The vertical singlet–triplet gap of 2,1,3-benzothiadiazole, by partitioning

2,1,3-Benzothiadiazole, C₆H₄N₂S, has the SMILES c1ccc2nsnc2c1, whose order numbers its heavy atoms. It is held planar, with these (y, z) in Å and their images under y → −y: C1 (0.72, −1.50), C3 (−1.44, −0.33), C4 (−0.72, 0.90), N5 (−1.24, 2.14), S6 (0, 3.15). Hydrogens lie on the outer bisectors, with C–H = 1.09 Å. Ĥ is the Coulomb Hamiltonian of 8 of its 10 valence π electrons (62 electrons in all are frozen) in 8 orbitals: π₂² π₃² π₄² π₅² of Hartree–Fock (RHF) in cc-pVDZ, and the 4 virtual π combinations closest to the STO-3G space. Its rounded integrals define a finite-basis problem, not the continuum one. Energies are in mEh, with totals counted from E(RHF) = −735.951 Eh. The Fock levels are π₂ −485 (21% each on C1 and C2), π₃ −448 (28% each on N5 and N7), π₄ −342 (34% on S6), π₅ −325 (26% each on C3 and C9), π₆ 109 (21% each on N5 and N7), π₇ 251 (23% each on C1 and C2), π₈ 260 (23% each on C3 and C9) and π₉ 450 (18% each on C4 and C8). Percentages are uncertified weights of orbitals on atoms and, below, of vectors in excitations i → a of the RHF determinant (only the largest are listed). The active orbitals are then relaxed to minimize the mean energy of the two states below (CASSCF), and keep their names.

Bound G = E(triplet) − E(singlet) between the lowest states of each spin in these orbitals (labels in C₂v), from growing sets of perturbatively selected configurations. Bounds are rounded outwards. Widths are taken from the printed bounds; other table entries, intermediate steps and diagnostics use unrounded values.

As an exception, the bounds on G come from the printed bounds on the two energies. The Ritz bound U is rounded up.

Each set starts from the heaviest configuration in its spin's lowest state, as found by an untimed diagonalization. The kept configurations give a Ritz bound U, with residual r. Replacing Ĥ's block among the others by anything smaller gives a lower bound, as a small Schur complement. Two choices are a flat floor q, and a scaled diagonal U + κ(D − U), with D each configuration's mean energy. The best q and κ are found from that whole block, and proved by Cholesky factorizations. For small r, the scaled bound is usually about U − e₂/κ, where e₂ = Σr²/(D − U) is the second-order correction.

The singlet (900 ¹A₁ states) starts from RHF's occupations. Its largest second-order terms are 8.43 (π₄ π₅ → π₆ π₇), 7.51 (π₃ π₅ → π₆ π₈) and 5.39 (π₄² → π₆²). With a residual norm of 249.53 and q = 101, the flat bound is 51.72 − √(49.28² + 249.53²) ≈ −202.7.
kept | ms | U | ‖r‖ | q | flat bound | e₂ | κ | scaled bound | state that limits κ
1 | 330 | 2.5 | 250 | 101 | −202.7 | 87.6 | 0.21 | −181.2 | 26% π₄ → π₆
5 | 320 | −13.8 | 234 | 114 | −196.3 | 68.9 | 0.27 | −165.9 | 31% π₄ → π₆
20 | 330 | −49.2 | 186 | 140 | −171.4 | 34.7 | 0.37 | −130.1 | 22% π₄ → π₆
68 | 310 | −80.9 | 99.7 | 174 | −127.3 | 7.31 | 0.49 | −97.6 | 3.3% π₃ π₄² π₅ → π₆ π₇² π₈
176 | 360 | −86.3 | 67.1 | 198 | −106.9 | 2.84 | 0.56 | −92.0 | 4.5% π₂ π₃ π₅ → π₆ π₈²
405 | 770 | −88.98 | 32.7 | 446 | −91.27 | 0.596 | 0.67 | −89.93 | 6.1% π₂ π₅² → π₆² π₈
With 176 kept, the scaled bound is 2.4 under the uncertified −89.643, and the flat one 17. Plain U − e₂ is no bound: with 1 kept it gives −85.1, above that −89.643.

The triplet (1184 ³B₂ states) starts from π₅ → π₆. Left outside is a state that is 46% π₃ → π₆, too low for a useful κ. With a residual norm of 239.85 and q = 85, the flat bound is 110.85 − √(25.85² + 239.85²) ≈ −130.4.
kept | ms | U | ‖r‖ | q | flat bound | e₂ | κ | scaled bound | state that limits κ
1 | 360 | 136.8 | 240 | 85 | −130.4 | – | – | – | 46% π₃ → π₆
8 | 640 | 98.9 | 219 | 147 | −102.7 | 71.6 | 0.15 | −77.9 | 59% π₄ → π₇
23 | 660 | 78.6 | 200 | 279 | −53.8 | 51.0 | 0.34 | −36.1 | 16% π₂ π₅ → π₆²
81 | 640 | 45.2 | 144 | 335 | −24.9 | 21.5 | 0.46 | −2.8 | 11% π₃ π₄ → π₆ π₈
221 | 750 | 26.0 | 88.1 | 521 | 7.5 | 5.98 | 0.53 | 13.0 | 2.6% π₂ π₃ π₄ π₅ → π₆ π₇ π₈²
541 | 1500 | 20.5 | 47.6 | 552 | 15.5 | 1.43 | 0.66 | 18.0 | 2.8% π₂ π₃ π₄² → π₆ π₇ π₈ π₉
With 221 kept, the scaled bound is 5.8 under the uncertified 18.845, and the flat one 11. Plain U − e₂ is no bound: with 8 kept it gives 27.3, above that 18.845. Ignoring the signs outside the kept 221, as Gershgorin's discs do, would cut κ from 0.53 to −0.80.

Factorizations show that no other symmetry of either spin in this space falls below its bound. Row by row, with the better lower bound, G lies in [−132.9, 318.0], [−64.1, 264.8], [13.1, 208.7], [78.1, 142.8], [99.3, 118.0] and [106.98, 110.43]. The last is [2.911, 3.005] eV, with a width of 3.2% of the uncertified |G| = 108.5 mEh. In this space the singlet is lower, as row 3 is the first to show.